A quantum dot of twelve unit cubes in two layers

Layer 1:
A B ·
C D ·
E F ·

Layer 2:
· G ·
H I J
K L ·

Layers are stacked along z, with x to the right and y up the page. Bound the lowest eigenvalue λ of the continuum −∇² in the union of A to L, with ψ = 0 on its surface. How much does λ rise when one cube is removed?

Bounds, including those on each rise, are rounded outwards (lower ones down, upper ones up). Gaps and rises come from the printed bounds.

Enlarging the dot lowers λ, so the enclosing 3×3×2 box gives λ ≥ π²(1/9 + 1/9 + 1/4) ≥ 4.660. The ball of the same volume 12, with a radius just under 1.4203, lies lower too (Faber–Krahn), so λ ≥ π²/1.4203² ≥ 4.892. Along a wall-to-wall chord of length ℓ, the kinetic energy is at least π²/ℓ² per unit probability. Summed over the axis-parallel chords through a point, 1/ℓ² is 1/9 + 1/9 + 1/4 = 17/36 in I; 1/9 + 1/4 + 1/4 = 11/18 in B, C, D, E, F, H and L; 1/4 + 1/4 + 1/4 = 3/4 in K; 1/9 + 1/4 + 1 = 49/36 in A and G; 1/9 + 1 + 1 = 19/9 in J. So λ ≥ 17π²/36 ≥ 4.660.

A plane section, which costs at least its own lowest level (certified separately), can replace two of the chords. Each cube then pays for its section and for the chord normal to it.

normal | sections and their lower bounds | a cheapest cube | λ ≥
x | BDFGIL 3.56; ACEHK 4.69; J 19.73 | I: 3.56 + π²/9 | 4.65
y | CDHIJ 4.69; EFKL 4.93; ABG 9.58 | C: 4.69 + π²/9 | 5.78
z | ABCDEF 3.56; GHIJKL 4.31 | B: 3.56 + π²/4 | 6.02

The inscribed 2×2×2 box CDEFHIKL gives λ ≤ 3π²/4 ≤ 7.403. A better trial state mixes the normalized ground states of four boxes, each extended by zero: u₁ on CDEFHIKL (2×2×2, level 7.403), u₂ on ABCDEF (2×3×1, level 13.44), u₃ on BDFGIL (1×3×2, level 13.44) and u₄ on HIJ (3×1×1, level 20.84). Where they overlap, (∫uᵢuⱼ, ∫∇uᵢ·∇uⱼ) is (0.486, 2.94) for u₁u₂ and u₁u₃; (0.291, 1.77) for u₁u₄; (0.360, 2.18) for u₂u₃; (0.307, 1.44) for u₃u₄. These are rounded to the safe side, and ψ = 20u₁ + 2u₂ + 2u₃ + u₄ has ∫ψ² ≥ 502.508 and ∫|∇ψ|² ≤ 3653.96, so λ ≤ 7.272.

Hersch's method gives each shared face its own number p, and adds p∫ψ² over that face to the energy on one side and −p∫ψ² on the other, which changes nothing in total. Each cube then separates into intervals with these Robin coefficients at their ends (∞ at walls), and λ is at least the lowest cube's level. The table gives each interval's two coefficients and its ground state, with rounded constants and coordinates measured within the cube, and adds up the exact levels, each rounded down.

cube | x ends: ground state | y | z | level ≥
A | (∞, −1): x | (−1.9, ∞): sinh(1.80(1−y)) | (∞, ∞): sin(πz) | −3.24 + 9.86 = 6.62
B | (1, ∞): sin(2.03(1−x)) | (−1.4, ∞): sinh(1.14(1−y)) | (∞, 0.7): sin(1.92z) | 4.11 − 1.31 + 3.68 = 6.48
C | (∞, −0.2): sin(1.43x) | (0.3, 1.9): sin(1.23(1−y) + 0.58) | (∞, 0.3): sin(1.74z) | 2.05 + 1.52 + 3.03 = 6.60
D | (0.2, ∞): sin(1.69(1−x)) | (0.4, 1.4): cos(1.19y − 0.32) | (∞, −0.1): sin(1.50z) | 2.85 + 1.41 + 2.26 = 6.52
E | (∞, −0.1): sin(1.50x) | (∞, −0.3): sin(1.35y) | (∞, 0): sin(πz/2) | 2.26 + 1.82 + 2.46 = 6.54
F | (0.1, ∞): sin(1.63(1−x)) | (∞, −0.4): sin(1.26y) | (∞, −0.1): sin(1.50z) | 2.66 + 1.59 + 2.26 = 6.51
G | (∞, ∞): sin(πx) | (−2.1, ∞): sinh(2.03(1−y)) | (−0.7, ∞): sin(0.921(1−z)) | 9.86 − 4.12 + 0.84 = 6.58
H | (∞, −0.4): sin(1.26x) | (0.4, ∞): sin(1.79(1−y)) | (−0.3, ∞): sin(1.35(1−z)) | 1.59 + 3.20 + 1.82 = 6.61
I | (0.4, 3.6): sin(1.45(1−x) + 0.38) | (0.5, 2.1): sin(1.35(1−y) + 0.57) | (0.1, ∞): sin(1.63(1−z)) | 2.11 + 1.82 + 2.66 = 6.59
J | (−3.6, ∞): sinh(3.59(1−x)) | (∞, ∞): sin(πy) | (∞, ∞): sin(πz) | −12.93 + 9.86 + 9.86 = 6.79
K | (∞, 0): sin(πx/2) | (∞, −0.4): sin(1.26y) | (0, ∞): cos(πz/2) | 2.46 + 1.59 + 2.46 = 6.51
L | (0, ∞): cos(πx/2) | (∞, −0.5): sin(1.17y) | (0.1, ∞): sin(1.63(1−z)) | 2.46 + 1.35 + 2.66 = 6.47

Hence λ ≥ 6.47, set by L, which beats the planes' 6.02. Subdividing tightens this. Each row below uses the optimal p on its grid for the lower bound, and Rayleigh–Ritz with piecewise triquadratic functions for the upper one. Graded parts grow as 1:3:5 from both ends.

parts per side | numbers p | functions | lower | upper | gap/upper | time
1 | 18 | 39 | 6.57 | 6.98 | 5.9% | 20 ms
2 equal | 216 | 511 | 6.66 | 6.88 | 3.2% | 50 ms
4 equal | 2016 | 5055 | 6.75 | 6.86 | 1.6% | 0.4 s
4 graded | 2016 | 5055 | 6.779 | 6.849 | 1.0% | 0.5 s
6 graded | 7128 | 18239 | 6.808 | 6.844 | 0.53% | 5.7 s

Removing a cube can only raise λ. The same method encloses the new level, here for seven of the cubes, favouring the well-occupied ones, beside the (uncertified) probability that each held before. Rises are measured from [6.808, 6.844].

removed | probability | lower | upper | rise
C | 14% | 9.70 | 9.98 | 41% to 47%
D | 17% | 10.22 | 10.46 | 49% to 54%
F | 9.7% | 8.79 | 9.10 | 28% to 34%
G | 0.8% | 7.065 | 7.108 | 3.2% to 4.5%
H | 11% | 9.56 | 9.83 | 39% to 45%
I, which cuts off J | 17% | 10.05 | 10.29 | 46% to 52%
K | 9.0% | 8.52 | 8.78 | 24% to 29%